The best order of 6 unequal line charges in a linear harmonic trap

6 classical particles move on the x axis: 4 of kind A (charge q = 1, trap energy 0.5x²) and 2 of kind B (charge q = 3, trap energy 1.5x²). A pair at distance r adds −qq′ ln r. Find the order in the ground state, and enclose its energy E₀.

Bounds, including the cost of other orders, are rounded outwards (lower ones down, upper ones up), and the closest rival's energy down and its slack up. Percentages come from the printed bounds.

Clusters first. Write each trap energy as kx²/2. The k total 10, so Lagrange's identity bounds the trap energy below by Σ_pairs kk′r²/20, and each pair can be minimized alone.
pair | number | energy | best r | minimum
AA | 6 | (1/20)r² − ln r | 3.162 | −0.6513
AB | 8 | (3/20)r² − 3 ln r | 3.162 | −1.9539
BB | 1 | (9/20)r² − 9 ln r | 3.162 | −5.8616
So E₀ ≥ −25.41. The sum of a triple's three such pair energies has the minimum (certified as below) AAA −1.607 (×4), ABA −4.004 (×12), ABB −8.475 (×4). Each pair lies in 4 triples, and dividing the total by 4 gives E₀ ≥ −22.10. The 15 clusters of 4, divided by 6, give −19.66. The 6 clusters of 5, divided by 4, give −17.84.

In a fixed order each pair energy is convex in x′ − x, so it lies above its tangent at trial positions, a constant force qq′/r. The particles then decouple. With G the net force on one from the others, minimizing kx²/2 − Gx gives E ≥ E_trial − Σ (kx − G)²/(2k) for that whole order. Take AABBAA at −3.33, −2.37, −0.96, 0.96, 2.37, 3.33. For each later particle, a row gives the distance, the pair energy and the force on that particle.
A₁ | 0.96, 0.040822, 1.0417 | 2.37, −2.58867, 1.2658 | 4.29, −4.36886, 0.6993 | 5.7, −1.740466, 0.1754 | 6.66, −1.896119, 0.1502
A₂ | 1.41, −1.030769, 2.1277 | 3.33, −3.608917, 0.9009 | 4.74, −1.556037, 0.211 | 5.7, −1.740466, 0.1754
B₃ | 1.92, −5.870927, 4.6875 | 3.33, −3.608917, 0.9009 | 4.29, −4.36886, 0.6993
B₄ | 1.41, −1.030769, 2.1277 | 2.37, −2.58867, 1.2658
A₅ | 0.96, 0.040822, 1.0417
particle | G | kx | slack
A₁ | −3.3324 | −3.33 | 2.9×10⁻⁶
A₂ | −2.3733 | −2.37 | 5.4×10⁻⁶
B₃ | −2.8942 | −2.88 | 3.4×10⁻⁵
B₄ | 2.8942 | 2.88 | 3.4×10⁻⁵
A₅ | 2.3733 | 2.37 | 5.4×10⁻⁶
A₆ | 3.3324 | 3.33 | 2.9×10⁻⁶
The rows' pair energies sum to −10.553293 − 7.936189 − 13.848704 − 3.619439 + 0.040822, and the trap adds 19.470600. The minimum for AABBAA is therefore in [−16.44629, −16.44620].

trial for AABBAA | lower | upper | gap/(Σ_pairs qq′)
equal spacing 1.3 from −3.25, matched to the equilibrium | −20.4 | −14.9 | 14%
equilibrium rounded to 0.1 | −16.500 | −16.424 | 0.19%
equilibrium rounded to 0.01 | −16.446288 | −16.446203 | 0.00022%
equilibrium rounded to 0.001 | −16.4462398 | −16.4462359 | 1.0×10⁻⁵%
Here Σ_pairs qq′ = 39. Measured from the final upper bound, the cluster bounds leave 23%, 14%, 8.2% and 3.6%.

The closest rival, AAABBA, taken at −3.36, −2.43, −1.61, −0.28, 1.66, 3.26, has the unbalanced forces −0.0094, −0.0188, 0.0225, −0.0216, 0.0327, −0.0054, so it can't go below its energy less its slack, −16.3561 − 0.0008 = −16.3569. Certifying all 9 orders (up to reflection) at their equilibria, in interval arithmetic, took 0.01 s.
rank | order | spacings | E, at least
1 | AABBAA | 0.96, 1.41, 1.92, 1.41, 0.96 | −16.4462373
2 | AAABBA | 0.93, 0.83, 1.33, 1.95, 1.60 | −16.3562
3 | AABABA | 0.96, 1.40, 1.32, 1.34, 1.58 | −16.3467
4 | ABAABA | 1.58, 1.31, 0.77, 1.31, 1.58 | −16.210
5 | AAABAB | 0.93, 0.82, 1.32, 1.33, 1.41 | −16.102
6 | AABAAB | 0.96, 1.40, 1.29, 0.78, 1.37 | −16.055
7 | AAAABB | 0.92, 0.80, 0.77, 1.29, 2.02 | −16.042
8 | ABAAAB | 1.58, 1.30, 0.74, 0.75, 1.36 | −15.906
9 | BAAAAB | 1.35, 0.74, 0.72, 0.74, 1.35 | −15.596
The first equilibrium's energy is at most −16.4462372. So −16.4462373 ≤ E₀ ≤ −16.4462372, and the ground state is AABBAA. Any inequivalent order costs at least 0.090 more, about 0.23% of Σ_pairs qq′.